Lehmann's bounds on two ³A₁ levels of Li₂⁴⁺ beside a charge −1 (isosceles triangle with apex angle 90°, R = 0.6 bohr)

Two electrons move in the continuum around fixed point charges: Li(1) and Li(2) are each a distance R from X, at an angle of 90°, where R = 0.6. In atomic units Ĥ = h₁ + h₂ + 1/r₁₂, with h = −∇²/2 − 3/r_Li(1) + 1/r_X − 3/r_Li(2). Energies omit the Coulomb energy among the centres, −2·3/0.6 + 9/0.8485 ≈ 0.607. The point group is C2v, with Li(1) at (0, 0.42, −0.06), X at (0, 0, 0.36) and Li(2) at (0, −0.42, −0.06). In the sector ³A₁ (totally symmetric), the levels are E₀ ≤ E₁ ≤ …, with each multiplet counted once. Enclose the lowest few together.

Energy bounds are rounded outwards (lower ones and ρ down, upper ones up), and certified gaps are rounded up. The height above E₀ and its percentage come from the printed bounds.

The states of h below −1.04 are counted by the eigenvalues above 1 of its Birman–Schwinger kernel. Expanding that in 1518 Sturmians, with a bound on the rest, shows that eigenvalue number 15 is at most 0.938, so there are only 14: 7×a₁ + 3×b₂ + 3×b₁ + a₂. Gaussian orbitals |i⟩ approximate those, and 2×b₂ + a₂ + 3×a₁ + b₁ more, marked °, allow for correlation. Bounds on their residuals prove h ≥ Σ eᵢ|i⟩⟨i| − 1.04(1 − P), where P projects on all 21. These are the main ones used below, with their radius about the centre of |charge|, their mean inverse distance from each kind of centre (which shows where they sit) and their e:

orbital | √⟨r²⟩ | ⟨1/r_Li(1)⟩ | ⟨1/r_X⟩ | e
1a₁ | 0.627 | 2.20 | 1.61 | −7.185
2a₁ | 1.40 | 0.92 | 0.93 | −2.560
3a₁ | 1.8 | 0.77 | 0.74 | −2.261
4a₁ | 2.0 | 0.65 | 0.63 | −1.513
5a₁ | 2.4 | 0.50 | 0.52 | −1.303
6a₁ | 3.1 | 0.45 | 0.46 | −1.221
7a₁ | 3.6 | 0.40 | 0.39 | −1.110
8a₁° | 1.4 | 1.59 | 1.25 | −0.281

Without repulsion a configuration has its bare energy, the sum of its e. A state with an electron outside P is only known to lie above −7.185 − 1.04 = −8.225, a ceiling on every bound from these orbitals. Bazley's projection restores part of the repulsion: by Cauchy–Schwarz, 1/r₁₂ is at least the operator that is (Q r₁₂ Q)⁻¹ on a set Q of configurations and 0 elsewhere, so that replacement lowers every level.

Alone in Q, a configuration is lifted by 1/⟨r₁₂⟩, which is less than its true ⟨1/r₁₂⟩, while the others stay at their bare energies. The lowest few are:

sector | configuration | bare | ⟨r₁₂⟩ | bare + 1/⟨r₁₂⟩ | ⟨1/r₁₂⟩
³A₁ | 1a₁ 2a₁ | −7.185 − 2.560 = −9.745 | 1.433 | −9.05 | 0.824
³A₁ | 1a₁ 3a₁ | −7.185 − 2.261 = −9.446 | 1.766 | −8.88 | 0.660
³A₁ | 1a₁ 4a₁ | −7.185 − 1.513 = −8.698 | 1.959 | −8.19 | 0.618
³A₁ | 1a₁ 5a₁ | −7.185 − 1.303 = −8.488 | 2.346 | −8.06 | 0.497
³A₁ | 1a₁ 6a₁ | −7.185 − 1.221 = −8.406 | 2.938 | −8.07 | 0.429
³A₁ | 1a₁ 7a₁ | −7.185 − 1.110 = −8.295 | 3.424 | −8.00 | 0.364
³A₁ | 1a₁ 8a₁° | −7.185 − 0.281 = −7.466 | 1.258 | −6.67 | 1.13

That projection supplies a ρ ≤ Eₙ. Take the lowest n Ritz functions ψ of K correlated Gaussians, with upper bounds λ and residuals r = (Ĥ − λ)ψ. If their matrix of (Ĥ − x)(Ĥ − ρ) has k negative eigenvalues, then at least k levels lie between x and ρ, so Eₙ₋ₖ > x. That is Lehmann's bound. Even with half its kinetic energy, h is certified to stay above −11.8. So with T the electrons' kinetic energy and any s > 0, Ĥ + c ≥ (T + s)/2 for c = 23.6 + s/2. Dividing the product by Ĥ + c gives a weighted bound, in which (ρ + c)μ takes the place of ‖r‖² when x is near λ, for a certified μ ≥ 2⟨r|(T + s)⁻¹|r⟩. For comparison, "one by one" estimates the gap from applying that to single functions from the top down, each taking as its ρ the better of the result for the level above and Bazley's bound on it.

³A₁ has 10·9/2 (a₁⊗a₁) + 5·4/2 (b₂⊗b₂) + 4·3/2 (b₁⊗b₁) + 2·1/2 (a₂⊗a₂) = 62 configurations. With Q made from the lowest orbitals:

orbitals | size of Q | E₀ ≥ | E₁ ≥ | E₂ ≥
4 | 1 | −9.446 | −9.048 | −8.698
6 | 4 | −9.043 | −8.871 | −8.698
9 | 9 | −9.039 | −8.870 | −8.488
14 | 27 | −9.021 | −8.855 | ceiling
17 | 38 | −9.019 | −8.851 | ceiling
21 | 62 | −8.986 | −8.825 | ceiling

Take n = 2, ρ = −8.225, s = 5 and c = 26.1. In brackets is each Ritz value's gap to its weighted lower bound, with both rounded outwards:

K | λ₀ | λ₁ | seconds
8 | −8.859 (4.253) | −8.736 (3.313) | 0.3
16 | −8.927 (2.106) | −8.791 (1.008) | 0.5
32 | −8.958 (0.433) | −8.808 (0.314) | 1.3
64 | −8.965 (0.107) | −8.813 (0.091) | 3.5
128 | −8.967 (0.020) | −8.814 (0.018) | 12
256 | −8.9675 (0.0029) | −8.8147 (0.0024) | 45

At K = 256, the certified gaps compare with the estimates from the matrix's diagonal alone:

level | ‖r‖²/(ρ − λ) | unweighted gap | μ(ρ + c)/(ρ − λ) | weighted gap | one by one
E₀ | 0.837/0.7425 ≈ 1.1 | 1.2 | 0.000114·17.875/0.7425 ≈ 0.0027 | 0.0029 | 0.013
E₁ | 0.762/0.5897 ≈ 1.3 | 1.3 | 7.40×10⁻⁵·17.875/0.5897 ≈ 0.0022 | 0.0024 | 0.0022

level | leading configurations (uncertified) | best enclosure | height above E₀
E₀ | 1a₁ 2a₁ 94% | [−8.9704, −8.9675] | —
E₁ | 1a₁ 3a₁ 95% | [−8.8171, −8.8147] | [0.1504, 0.1557] (±1.7%)